Casimir inequalities for a spin-½ Heisenberg strip with four sites, one square and two hexagons per cell

Each cell n ∈ ℤ has spins aₙ, bₙ, cₙ and dₙ of length ½ (ħ = 1), and

H = Σₙ [aₙ·bₙ + aₙ·cₙ + bₙ·bₙ₊₁ + cₙ·dₙ + cₙ·cₙ₊₁ + dₙ·aₙ₊₁].

Bound the ground-state energy per cell, e, in exact rationals by adding angular momenta.

Bounds and percentage ranges are rounded outwards (lower ends down, upper ends up), but a fraction's decimal after ≈ is rounded to the nearest. The gap and percentages come from the printed bounds.

Averaged over n, let x = ⟨aₙ·bₙ⟩, y = ⟨aₙ·cₙ⟩, z = ⟨bₙ·bₙ₊₁⟩, u = ⟨cₙ·dₙ⟩, v = ⟨cₙ·cₙ₊₁⟩ and w = ⟨dₙ·aₙ₊₁⟩, so that e = x + y + z + u + v + w. A block here is two groups of spins, with one coupling inside each and one between them. The pairs in a group of total length A add up to [A(A + 1) − Σs(s + 1)]/2, and groups of lengths A ≥ B have a scalar product in [−B(A + 1), AB]. A block's lowest level is a linear inequality on the means, and a linear program combines these.

Single bonds give x ≥ −3/4, y ≥ −3/4, z ≥ −3/4, u ≥ −3/4, v ≥ −3/4 and w ≥ −3/4, so e ≥ −3/4 − 3/4 − 3/4 − 3/4 − 3/4 − 3/4 = −9/2 = −4.5.

Blocks of three spins:
- a₁·(b₁ + c₁) ≥ −½×(1 + 1), so x + y ≥ −1 (the last optimum had −3/2).
- b₂·(b₁ + b₃) ≥ −½×(1 + 1), so z ≥ −1/2 (was −3/4).
- d₁·(c₁ + a₂) ≥ −½×(1 + 1), so u + w ≥ −1 (was −3/2).
- c₂·(c₁ + c₃) ≥ −½×(1 + 1), so v ≥ −1/2 (was −3/4).
Then e = (x + y) + z + (u + w) + v ≥ −1 − 1/2 − 1 − 1/2 = −3. An optimal point is x = −1/2, y = −1/2, z = −1/2, u = −1/2, v = −1/2, w = −1/2.

Blocks of four spins:
- a₂·(d₁ + b₂ + c₂) ≥ −½×(3/2 + 1), so x + y + w ≥ −5/4 (was −3/2).
- b₂·(b₁ + a₂ + b₃) ≥ −½×(3/2 + 1), so x + 2z ≥ −5/4 (was −3/2).
- c₂·(c₁ + a₂ + d₂) ≥ −½×(3/2 + 1), so y + u + v ≥ −5/4 (was −3/2).
- c₂·(c₁ + d₂ + c₃) ≥ −½×(3/2 + 1), so u + 2v ≥ −5/4 (was −3/2).
Then e = (2/3)(x + y + w) + (1/3)(x + 2z) + (1/3)(y + u + v) + (1/3)z + (1/3)(u + 2v) + (1/3)(u + w) ≥ −5/6 − 5/12 − 5/12 − 1/6 − 5/12 − 1/3 = −31/12 ≈ −2.5833. An optimal point is x = −1/4, y = −5/12, z = −1/2, u = −5/12, v = −5/12, w = −7/12.

Blocks of five spins:
- c₂·(c₁ + a₂ + d₂ + c₃) ≥ −½×(2 + 1), so y + u + 2v ≥ −3/2 (was −5/3).
Then e = (1/2)(x + y + w) + (1/2)(x + 2z) + (1/2)(y + u + 2v) + (1/2)(u + w) ≥ −5/8 − 5/8 − 3/4 − 1/2 = −5/2 = −2.5. An optimal point is x = −3/4, y = −1/4, z = −1/4, u = −3/4, v = −1/4, w = −1/4. Such blocks of six gain nothing in x, y, z, u, v and w alone.

All two-group blocks of up to six among nine consecutive spins (ordered a₁, b₁, c₁, d₁, a₂, …), with 32 unknowns, stay at −5/2.

From above, take products of blocks in which two groups at full length are coupled to their least total spin. The projection theorem gives the moments, and a bond between blocks has their product. Periods of 1 and 2 cells were searched.
- Single spins, repeated every two cells: point a₁, d₁, b₂, c₂ up and b₁, c₁, a₂, d₂ down. Then x = −1/4, y = −1/4, z = −1/4, u = −1/4, v = −1/4 and w = −1/4, so e ≤ −3/2 = −1.5.
- Pairs: nothing lower was found.
- Up to five spins, repeated every two cells: couple d₁ + b₂ + c₂ (spin 3/2) with a₂ to total spin 1, pointing down, so that, for example, ⟨d₁·a₂⟩ = −5/12, ⟨dᶻ₁⟩ = −5/12 and ⟨aᶻ₂⟩ = 1/4; likewise d₂ + b₃ + c₃ with a₃, pointing up. Then x = −5/12, y = −5/12, z = −25/144, u = −25/144, v = −25/144 and w = −5/12, so e ≤ −85/48 ≈ −1.7708.

Numerically, locally translation-invariant density matrices on 11 spins certify e ≥ −2.295 (1 s for the best cluster tried), and a matrix-product state of bond dimension 32 certifies e ≤ −2.209 (0.7 s). The gap between the rational bounds −5/2 and −85/48 is 0.729, about 33% of |e| ≈ 2.209. By the numerical bounds, the rational lower bound's own error is 28 to 40% of that gap.

The matrix-product state has x = −0.359, y = −0.323, z = −0.361, u = −0.414, v = −0.294 and w = −0.458 (uncertified). Its excess over −5/2, which includes its own error, is the sum of each inequality's slack times its multiplier:

inequality | slack | multiplier | product
x + y + w ≥ −5/4 | 0.110 | 1/2 | 0.055
x + 2z ≥ −5/4 | 0.169 | 1/2 | 0.085
y + u + 2v ≥ −3/2 | 0.175 | 1/2 | 0.088
u + w ≥ −1 | 0.128 | 1/2 | 0.064

These products, from the rounded means, add up to 0.292.

With coupling J on the w bonds, e = x + y + z + u + v + Jw. The inequalities above give:

J | optimal x, y, z, u, v, w | e ≥
0 to 1 | −3/4, −1/4, −1/4, −3/4, −1/4, −1/4 | −9/4 − (1/4)J
1 to 4 | −1/4, −1/4, −1/2, −1/4, −1/2, −3/4 | −7/4 − (3/4)J